Proving the ground-state spin of a tetrahedron of two-orbital ions with seven electrons as the crystal field varies

The cluster has eight orbitals and seven electrons, with model parameters in eV:
- ions A, B, C and D: orbitals a and b at ε = 0, with a raised by 0.3; U = 5, J = 0.8
Each atom has Σ εᵢnᵢ + U Σ nᵢ↑nᵢ↓, plus Kanamori's (U − 5J/2)nᵢnⱼ − 2J Sᵢ·Sⱼ + J(c†ᵢ↑c†ᵢ↓cⱼ↓cⱼ↑ + h.c.) for each pair of its orbitals. The hopping −t Σσ (c†ᵢσ cⱼσ + h.c.) has t = 0.6 for A(a)–B(a), B(a)–C(a), C(a)–D(a), A(a)–D(a), A(a)–C(a) and B(a)–D(a); t = 0.3 for A(b)–B(b), B(b)–C(b), C(b)–D(b), A(b)–D(b), A(b)–C(b) and B(b)–D(b).

Let H(λ) be this Hamiltonian with λ eV added to the levels of A(a), B(a), C(a) and D(a). E(S) is the finite model's lowest energy with seven electrons and total spin S. Which spin is lowest at each point of 0.5 ≤ λ ≤ 5?

Lower bounds are rounded down, intervals where the spin is proved are rounded inwards, and those that contain a crossing outwards. Percentages come from the printed intervals.

Values on a grid prove nothing in between, but each E is a minimum of functions linear in λ, and so is concave. It therefore lies above the chord through any two lower bounds, between their points, and below the straight line ⟨H(λ)⟩ of any one trial state, whose slope is that state's occupation of the raised orbitals. The lower bounds below come from verified Cholesky factorizations (the numbers of multiplets are 2352 for S = 1/2 and 1344 for S = 3/2; 27 s in all), and the lines from the lowest state at each point, rounded upwards.

λ | E(1/2) ≥ | line above E(1/2) | E(3/2) ≥ | line above E(3/2) | other spins ≥
0.5 | 8.4504 | 6.9501 + 3.0009λ | 8.5586 | 7.0583 + 3.0009λ | 8.7843
1.2 | 10.5507 | 6.9511 + 2.9998λ | 10.6588 | 7.059 + 3λ | 10.8845
1.35 | 11.0006 | 6.9516 + 2.9994λ | 11.0002 | 8.2243 + 2.0563λ | 11.3345
1.5 | 11.3968 | 8.3137 + 2.0556λ | 11.3081 | 8.2343 + 2.0493λ | 11.7845
2 | 12.4196 | 8.3453 + 2.0373λ | 12.3283 | 8.2616 + 2.0335λ | 13.2845
3 | 14.3894 | 14.0048 + 0.1283λ | 14.2464 | 11.0879 + 1.0529λ | 15.3742
3.15 | 14.4067 | 14.0759 + 0.1051λ | 14.4040 | 11.1023 + 1.0482λ | 15.6775
5 | 14.5166 | 14.337 + 0.036λ | 16.3117 | 11.2102 + 1.0204λ | 19.4033

The lines above E(3/2) from λ = 2 and 3 meet at λ ≈ 2.8822, at a height of 14.1226. The nearest rival chord, under E(1/2), is at 14.1574 there and clears both ends too, so S = 3/2 on that whole interval. Between λ = 5 and 3.15, the chord under E(3/2) minus the line 14.337 + 0.036λ above E(1/2) goes from 1.7947 to −0.0464, which gives S = 1/2 from 5 down to 3.197. The points were chosen one at a time, each near the middle of a long stretch that was still open. Using every interval's chords and the lines from its two ends, they decide this much:

point added | proved | share of the range left open
0.5 and 5 | S = 1/2 on (0.5, 0.58) and (3.94, 5) | 75%
2 | S = 1/2 on (0.5, 0.72) and (3.62, 5); S = 3/2 on (1.86, 2.06) | 60%
3 | S = 1/2 on (0.5, 0.72) and (3.16, 5); S = 3/2 on (1.86, 3.14) | 26%
1.5 | S = 1/2 on (0.5, 0.92) and (3.16, 5); S = 3/2 on (1.41, 3.14) | 11%
1.2 | S = 1/2 on (0.5, 1.329) and (3.159, 5); S = 3/2 on (1.386, 3.144) | 1.6%
1.35 | S = 1/2 on (0.5, 1.349) and (3.159, 5); S = 3/2 on (1.35, 3.144) | 0.36%
3.15 | S = 1/2 on (0.5, 1.34918) and (3.15321, 5); S = 3/2 on (1.34969, 3.15259) | 0.025%

The doublet and the quartet cross somewhere in 1.34918 ≤ λ ≤ 1.34969. At λ = 1.35 their lines' slopes are 2.9994 and 2.0563, so raising λ favours the quartet. The quartet and the doublet cross somewhere in 3.15259 ≤ λ ≤ 3.15321. At λ = 3.15 their lines' slopes are 1.0482 and 0.1051, so raising λ favours the doublet.